Exactly solvable pieces for the spin-1/2 Heisenberg model on the doubled face-centred cubic lattice, J = (1, 1)

Spins 1/2 sit on the infinite doubled face-centred cubic lattice (two copies, or layers, joined site by site). Its 3D cell has two sites (A1, A2), and A1(1,0,0) is A1 shifted by (1,0,0) cells. Each cell's 13 bonds form two symmetry classes:
class 1, J₁ = 1: A1–A1(1,0,0), A1–A1(0,1,0), A1–A1(0,0,1), A1–A1(1,−1,0), A1–A1(1,0,1), A1–A1(0,1,1), A2–A2(1,0,0), A2–A2(0,1,0), A2–A2(0,0,1), A2–A2(1,−1,0), A2–A2(1,0,1), A2–A2(0,1,1) (in a layer, making separate nets)
class 2, J₂ = 1: A1–A2 (rungs, making dimers)
H = Σ J Sᵢ·Sⱼ counts each bond once, with ħ = 1. Bound the ground-state energy per site, e.

Decimal bounds are rounded outwards (lower ones down, upper ones up). Gaps and percentages come from the printed numbers.

Let cₖ be the mean of ⟨S·S⟩ over class k. The classes have 6 and 1/2 bonds per site, so e = 6c₁ + (1/2)c₂. An operator inequality on a small piece, averaged over its symmetry copies, constrains c₁ and c₂ in any state. Minimizing e under such constraints gives a lower bound. A piece's sites are numbered as listed, and a sum of spins shares its letter with its quantum number.

Single bonds allow −3/4 ≤ c₁, c₂ ≤ 1/4, so e ≥ −39/8, with the optimum c = (−3/4, −3/4).

Stars.
(a) On the 13-arm star {A1, A2, A1(1,0,0), A1(−1,0,0), A1(0,1,0), A1(0,−1,0), A1(0,0,1), A1(0,0,−1), A1(1,−1,0), A1(−1,1,0), A1(1,0,1), A1(−1,0,−1), A1(0,1,1), A1(0,−1,−1)}, K = S₂+…+S₁₄ and T = S₁+K give S₁·K = (1/2)T(T+1) − (1/2)K(K+1) − 3/8, with minimum −15/4 at (K, T) = (13/2, 6) (next −13/4 at (11/2, 5), then −11/4 at (9/2, 4)). Its twelve class-1 and one class-2 bonds give 12c₁ + c₂ ≥ −15/4, which the last optimum's −39/4 violates.
By (a), e = (1/2)(12c₁ + c₂) ≥ −15/8, now at c = (−7/24, −1/4).

Simplices.
(b) On the triangle {A1, A1(1,0,0), A1(0,0,−1)}, T = S₁+S₂+S₃ gives S₁·S₂ + S₁·S₃ + S₂·S₃ = (1/2)T(T+1) − 9/8, with minimum −3/4 at T = 1/2 (next 3/4 at 3/2). Its three bonds of class 1 give 3c₁ ≥ −3/4, which the last optimum's −7/8 violates.
They gain nothing, as c = (−1/4, −3/4) has the same energy and satisfies the earlier ones and the one inequality kept for these pieces.

Complete multipartite pieces.
(c) On the square {A1, A2(1,0,0), A2, A1(1,0,0)} (opposite corners first), K = S₁+S₂, L = S₃+S₄ and T = K+L give K·L = (1/2)T(T+1) − (1/2)L(L+1) − (1/2)K(K+1), with minimum −2 at (K, L, T) = (1, 1, 0) (next −1 at (1, 1, 1)). Its bonds 1–4, 2–3 (class 1) and 1–3, 2–4 (class 2) give 2c₁ + 2c₂ ≥ −2, which the last optimum's −2 just meets.
They gain nothing, as c = (−1/4, −3/4) still satisfies both inequalities kept for these pieces. The other is 8c₁ ≥ −2, from equal weights on the square pyramid {A1(1,0,0), A1, A1(1,1,1), A1(0,1,0), A1(1,0,1)}.

Pieces with weighted inner bonds.
(d) On the tailed triangle {A1, A2, A1(1,0,0), A1(0,1,0)}, K = S₃+S₄, L = S₂+K and T = S₁+L give 2S₁·L + S₃·S₄ = T(T+1) − L(L+1) + (1/2)K(K+1) − 3/2, with minimum −9/4 at (K, L, T) = (0, 1/2, 0) and (1, 3/2, 1) (next −5/4 at (1, 1/2, 0)). Its bonds 1–3, 1–4, 3–4 (class 1) and 1–2 (class 2), counted with their weights, give 5c₁ + 2c₂ ≥ −9/4, which the last optimum's −11/4 violates.
(e) On the 6-site piece {A1, A1(1,0,0), A1(0,1,0), A1(0,0,−1), A1(1,−1,0), A1(1,0,1)}, K = S₁+S₂, L = S₃+S₄+S₅+S₆ and T = K+L give K·L + 3S₁·S₂ = (1/2)T(T+1) − (1/2)L(L+1) + K(K+1) − 9/4, with minimum −9/4 at (K, L, T) = (0, 0, 0), (0, 1, 1), (0, 2, 2) and (1, 2, 1) (next −5/4 at (1, 1, 0)). Its nine bonds of class 1, counted with their weights, give 11c₁ ≥ −9/4, which the last optimum's −11/4 violates.
By (d) and (e), e = (1/4)(5c₁ + 2c₂) + (19/44)(11c₁) ≥ −9/16 − 171/176 = −135/88, now at c = (−9/44, −27/44).

Trial states give upper bounds.
Put A2 down and A1 up, reversing with each step along the second or third axis. Then 8 of 12 and 1 of 1 bonds are antiparallel, so c = (−1/12, −1/4) and e ≤ −5/8 = −0.625.
On each antiparallel bond, with i up and j down, now apply exp(−2iθ SˣᵢSʸⱼ), and write s = sin θ, u = cos θ. These gates commute, and a partner of spin S shortens a site's mean spin by u^(2S). Summing 2S over a site's partners gives m = 9. With g = uᵐ⁻¹, a gated bond's ⟨S·S⟩ is multiplied by gᵢgⱼ + s(gᵢ + gⱼ), and any other's by u^(2S) for each partner that its ends don't share:
  c₁ = (1/12)u¹⁰ − (1/6)u¹⁶ − (1/3)su⁸
  c₂ = −(1/4)u¹⁶ − (1/2)su⁸
At s = 0.15, c ≈ (−0.1102, −0.2769) and e ≤ −0.7996.

Each row keeps the pieces above it, except in the last column. Gaps run from the exact fractions above to the −0.7996 of the gated state, relative to its magnitude.
pieces added | inequalities kept for these pieces (the strongest for each left side) | e ≥ | gap | e ≥ from these and single bonds
single bonds | 4 | −4.8750 | 510% | −4.8750
stars | 4 | −1.8750 | 134% | −1.8750
simplices | 1 | −1.8750 | 134% | −1.8750
complete multipartite pieces | 2 | −1.8750 | 134% | −1.8750
pieces with weighted inner bonds | 4 | −1.5341 | 92% | −1.5341
The last column also rests on:
  for simplices, e = (1/2)c₂ + 2(3c₁) ≥ −3/8 − 3/2 = −15/8
  for complete multipartite pieces, e = (1/4)(2c₁ + 2c₂) + (11/16)(8c₁) ≥ −1/2 − 11/8 = −15/8
Of the inequalities kept in all rows together, five aren't printed above, as no bound in the table needs them.

So −1.5341 ≤ e ≤ −0.7996. The gated state leaves slack 1.1452 in (d) and 1.0378 in (e). Multiplied by 1/4 and 19/44, that is 39% and 61% of the gap of 0.7345. With e ≤ −0.7996, single bonds and the lettered inequalities force −0.205 ≤ c₁ ≤ −0.070.